A sum of squares for a cluster–Ising model on a graph of six sites and nine bonds

Each site has a spin ½ with Pauli matrices X, Y, Z, and a string is a product of these. Enclose the lowest eigenvalue E₀ of
  (a) H = −3X₁Z₂ − 4Z₁X₂Z₃Z₄Z₅Z₆ − 3Z₂X₃Z₄Z₆ − 3Z₂Z₃X₄Z₅ − 3Z₂Z₄X₅Z₆ − 3Z₂Z₃Z₅X₆ + 2Z₁Z₂ + Z₂Z₃ + Z₂Z₄ + Z₂Z₅ + Z₂Z₆ + 4Z₃Z₄ + 4Z₃Z₆ + 4Z₄Z₅ + 4Z₅Z₆
  (b) H = −2X₁Z₂ − 2Z₁X₂Z₃Z₄Z₅Z₆ − Z₂X₃Z₄Z₆ − Z₂Z₃X₄Z₅ − Z₂Z₄X₅Z₆ − Z₂Z₃Z₅X₆ − 2Z₁Z₂ − 2Z₂Z₃ − 2Z₂Z₄ − 2Z₂Z₅ − 2Z₂Z₆ − Z₃Z₄ − Z₃Z₆ − Z₄Z₅ − Z₅Z₆

Bounds are rounded outwards (lower ones down, upper ones up). Unless stated otherwise, percentages come from the rounded numbers as printed.

(a) Giving each term its own lowest eigenvalue, E₀ ≥ −41. The aim is to write the energy as a constant plus squares A†A, whose means cannot be negative. H is unchanged by the site permutations (3 4 5 6) and (3 5). Average the ground state over the group that these generate, and write ≃ between operators that then have equal means. Then H ≃ −3X₁Z₂ − 4Z₁X₂Z₃Z₄Z₅Z₆ − 12Z₂Z₃X₄Z₅ + 2Z₁Z₂ + 4Z₂Z₃ + 16Z₃Z₄. In A†A, two strings with real coefficients leave a cross term only if they commute, and a relative factor i reverses that. Take
  A₁ = 8Z₂Z₃ + 2Z₂Z₄ − 3Z₂Z₅ − 6iY₃Z₄Z₆ + 2X₃Z₄ + Z₄X₅ + X₃Z₆
    A₁†A₁ = 119 + 44Z₃Z₄ − 48Z₃Z₅ − 92Z₂X₃Z₄Z₆ + 16Z₂Z₃Z₄X₅ − 12Z₄Z₅ + 8Z₂X₃ + 4Z₂X₅ − 12Z₂X₃Z₄Z₅ − 6Z₂X₃Z₅Z₆ + 24Z₃Z₆ + 4X₃X₅ + 4Z₄Z₆ + 2X₃Z₄X₅Z₆ ≃ 119 + 56Z₃Z₄ − 44Z₃Z₅ − 92Z₂Z₃X₄Z₅ − 2Z₂Z₃Z₄X₅ + 12Z₂X₃ + 4X₃X₅ + 2Z₃X₄Z₅X₆
  A₂ = 10 − 6Z₂X₃Z₄Z₆ + 4Z₂Z₃ − Z₂Z₅ + 8Z₃Z₄ + 8Z₃Z₆ − X₃X₅ + 5Z₄Z₆
    A₂² = 307 − 120Z₂X₃Z₄Z₆ + 80Z₂Z₃ − 20Z₂Z₅ + 240Z₃Z₄ + 240Z₃Z₆ − 20X₃X₅ + 228Z₄Z₆ + 12X₃Z₄Z₅Z₆ + 12Z₂Z₄X₅Z₆ − 60Z₂X₃ − 8Z₃Z₅ + 64Z₂Z₄ + 64Z₂Z₆ + 40Z₂Z₃Z₄Z₆ − 16Z₂Z₃Z₄Z₅ − 16Z₂Z₃Z₅Z₆ − 10Z₂Z₄Z₅Z₆ − 10X₃Z₄X₅Z₆ ≃ 307 − 108Z₂Z₃X₄Z₅ + 188Z₂Z₃ + 480Z₃Z₄ − 20X₃X₅ + 220Z₃Z₅ + 12Z₃Z₄Z₅X₆ − 60Z₂X₃ − 2Z₂Z₃Z₄Z₅ − 10Z₃X₄Z₅X₆
  A₃ = 8 − 3X₁Z₂ − 4Z₁X₂Z₃Z₄Z₅Z₆ + 2Z₁Z₂
    A₃² = 93 − 48X₁Z₂ − 64Z₁X₂Z₃Z₄Z₅Z₆ + 32Z₁Z₂ + 24Y₁Y₂Z₃Z₄Z₅Z₆
Let W = 5A₁†A₁ + A₂² + 3A₃², and compare it with the energy term by term:
operator | coefficient in W | in 48H
X₁Z₂ | 3·(−48) = −144 | −144
Z₁X₂Z₃Z₄Z₅Z₆ | 3·(−64) = −192 | −192
Z₂Z₃X₄Z₅ | 5·(−92) − 108 = −568 | −576
Z₁Z₂ | 3·32 = 96 | 96
Z₂Z₃ | 188 | 192
Z₃Z₄ | 5·56 + 480 = 760 | 768
Z₃Z₅ | 5·(−44) + 220 = 0 | 0
Z₂Z₃Z₄X₅ | 5·(−2) = −10 | 0
Z₂X₃ | 5·12 − 60 = 0 | 0
X₃X₅ | 5·4 − 20 = 0 | 0
Z₃X₄Z₅X₆ | 5·2 − 10 = 0 | 0
Z₃Z₄Z₅X₆ | 12 | 0
Z₂Z₃Z₄Z₅ | −2 | 0
Y₁Y₂Z₃Z₄Z₅Z₆ | 3·24 = 72 | 0
1 | 5·119 + 307 + 3·93 = 1181 | 0
So 48H ≃ W − 1181 − 8Z₂Z₃X₄Z₅ + 4Z₂Z₃ + 8Z₃Z₄ + 10Z₂Z₃Z₄X₅ − 12Z₃Z₄Z₅X₆ + 2Z₂Z₃Z₄Z₅ − 72Y₁Y₂Z₃Z₄Z₅Z₆. As ⟨W⟩ ≥ 0 and no string's mean exceeds 1 in size, E₀ ≥ (−1181 − 8 − 4 − 8 − 10 − 12 − 2 − 72)/48 = −1297/48 ≥ −27.0209.

For an upper bound, start from the uniform mixture with X₁Z₂ = Z₁X₂Z₃Z₄Z₅Z₆ = 1, Z₄Z₅ = Z₃Z₆ = Z₅Z₆ = −1. With c = cos θ and s = sin θ, U = exp(iθG/2) has U†PU = cP + i·sPG if P anticommutes with G. Apply U in turn for
  G = Z₂Z₅Y₆, c₁ = 12/13, s₁ = 5/13
  G = Z₂Y₅Z₆, c₂ = 12/13, s₂ = 5/13
  G = Z₂Z₃Y₄, c₃ = 24/25, s₃ = 7/25
  G = Z₂Y₃Z₄, c₄ = 24/25, s₄ = 7/25
Only products of the fixed strings have nonzero means in the starting state, so ⟨X₁Z₂⟩ = ⟨Z₁X₂Z₃Z₄Z₅Z₆⟩ = 1, ⟨Z₂X₃Z₄Z₆⟩ = c₁s₄ = 84/325, ⟨Z₂Z₃X₄Z₅⟩ = c₂s₃ = 84/325, ⟨Z₂Z₄X₅Z₆⟩ = s₂c₃ = 24/65, ⟨Z₂Z₃Z₅X₆⟩ = s₁c₄ = 24/65, ⟨Z₁Z₂⟩ = ⟨Z₂Z₃⟩ = ⟨Z₂Z₄⟩ = ⟨Z₂Z₅⟩ = ⟨Z₂Z₆⟩ = 0, ⟨Z₃Z₄⟩ = −c₃c₄ = −576/625, ⟨Z₃Z₆⟩ = −c₁c₄ = −288/325, ⟨Z₄Z₅⟩ = −c₂c₃ = −288/325, ⟨Z₅Z₆⟩ = −c₁c₂ = −144/169. This gives ⟨H⟩ = −3 − 4 − 3·(84/325) − 3·(84/325) − 3·(24/65) − 3·(24/65) + 4·(−576/625) + 4·(−288/325) + 4·(−288/325) + 4·(−144/169) ≤ −24.9500.

Hence −27.0209 ≤ E₀ ≤ −24.9500, a gap of 8.3% of the trial energy's depth below the spectrum's mean (at 0). Numerically (uncertified) E₀ ≈ −25.9333, so the lower bound has 53% of the slack. Of the unrounded lower bound's slack in the ground state, in shares rounded to add up, the squares in turn hold 9%, 29%, 4%, and the leftover terms 58%.

(b) Term by term, E₀ ≥ −22. Average as before. Then H ≃ −2X₁Z₂ − 2Z₁X₂Z₃Z₄Z₅Z₆ − 4Z₂Z₃X₄Z₅ − 2Z₁Z₂ − 8Z₂Z₃ − 4Z₃Z₄. Take
  A₁ = 10 − 3Z₁X₂Z₃Z₄Z₅Z₆ − 10Z₂Z₆ + 2iZ₃Z₅Y₆
    A₁†A₁ = 213 − 60Z₁X₂Z₃Z₄Z₅Z₆ − 200Z₂Z₆ − 12Z₁X₂Z₄X₆ − 40Z₂Z₃Z₅X₆ ≃ 213 − 60Z₁X₂Z₃Z₄Z₅Z₆ − 200Z₂Z₃ − 12Z₁X₂Z₃X₅ − 40Z₂Z₃X₄Z₅
  A₂ = Z₁X₂Z₃Z₄Z₅Z₆ + 6Z₂Z₃ − 6Z₂Z₆ − 2iZ₂Y₃Z₄ − 2iZ₂Z₃Y₆ + 4iZ₃Z₅Y₆
    A₂†A₂ = 97 + 8Z₁X₂Z₄X₆ − 72Z₃Z₆ − 24X₃Z₄ + 24Z₃X₆ − 48Z₂Z₃Z₅X₆ − 16Z₂Z₅ ≃ 97 + 8Z₁X₂Z₃X₅ − 72Z₃Z₄ − 48Z₂Z₃X₄Z₅ − 16Z₂Z₃
  A₃ = 2X₁ − 3Z₂ + 2Z₁
    A₃² = 17 − 12X₁Z₂ − 12Z₁Z₂
Let W = 3A₁†A₁ + 5A₂†A₂ + 15A₃²:
operator | in W | in 90H
X₁Z₂ | 15·(−12) = −180 | −180
Z₁X₂Z₃Z₄Z₅Z₆ | 3·(−60) = −180 | −180
Z₂Z₃X₄Z₅ | 3·(−40) + 5·(−48) = −360 | −360
Z₁Z₂ | 15·(−12) = −180 | −180
Z₂Z₃ | 3·(−200) + 5·(−16) = −680 | −720
Z₃Z₄ | 5·(−72) = −360 | −360
Z₁X₂Z₃X₅ | 3·(−12) + 5·8 = 4 | 0
1 | 3·213 + 5·97 + 15·17 = 1379 | 0
So 90H ≃ W − 1379 − 40Z₂Z₃ − 4Z₁X₂Z₃X₅. Thus E₀ ≥ (−1379 − 40 − 4)/90 = −1423/90 ≥ −15.8112.

For an upper bound, take these blocks side by side (unnormalized, with Z = 1 on ↑):
  3|↑↓↓⟩ + |↓↑↓⟩ + |↓↓↑⟩ − 7|↓↓↓⟩ on sites 1, 2 and 4, with ⟨Z₂⟩ = ⟨Z₄⟩ = −29/30, ⟨X₁Z₂⟩ = 7/10, ⟨Z₁Z₂⟩ = 2/3, ⟨Z₂X₄⟩ = 7/30, ⟨Z₂Z₄⟩ = 14/15, ⟨Z₁X₂Z₄⟩ = −7/30
  |↑↓↓⟩ + |↓↑↓⟩ + |↓↓↑⟩ − 7|↓↓↓⟩ on sites 3, 5 and 6, with ⟨Z₃⟩ = ⟨Z₅⟩ = ⟨Z₆⟩ = −25/26, ⟨X₃Z₆⟩ = ⟨X₅Z₆⟩ = 7/26, ⟨Z₃Z₅⟩ = ⟨Z₃Z₆⟩ = ⟨Z₅Z₆⟩ = 12/13, ⟨Z₃Z₅X₆⟩ = −7/26, ⟨Z₃Z₅Z₆⟩ = −23/26
A term's mean is the product of its parts' means in the blocks. This gives ⟨H⟩ = −2·(7/10) − 2·(−7/30)·(−23/26) − (14/15)·(7/26) − (7/30)·(12/13) − (14/15)·(7/26) − (−29/30)·(−7/26) − 2·(2/3) − 2·(−29/30)·(−25/26) − 2·(14/15) − 2·(−29/30)·(−25/26) − 2·(−29/30)·(−25/26) − (−25/26)·(−29/30) − 12/13 − (−29/30)·(−25/26) − 12/13 = −3971/260 ≤ −15.2730.

Hence −15.8112 ≤ E₀ ≤ −15.2730, a gap of 3.5% of the trial energy's depth below the spectrum's mean (at 0). Numerically E₀ ≈ −15.5597, so the upper bound has 53% of the slack. The squares hold 15%, 44%, 12%, and the leftover terms 29%.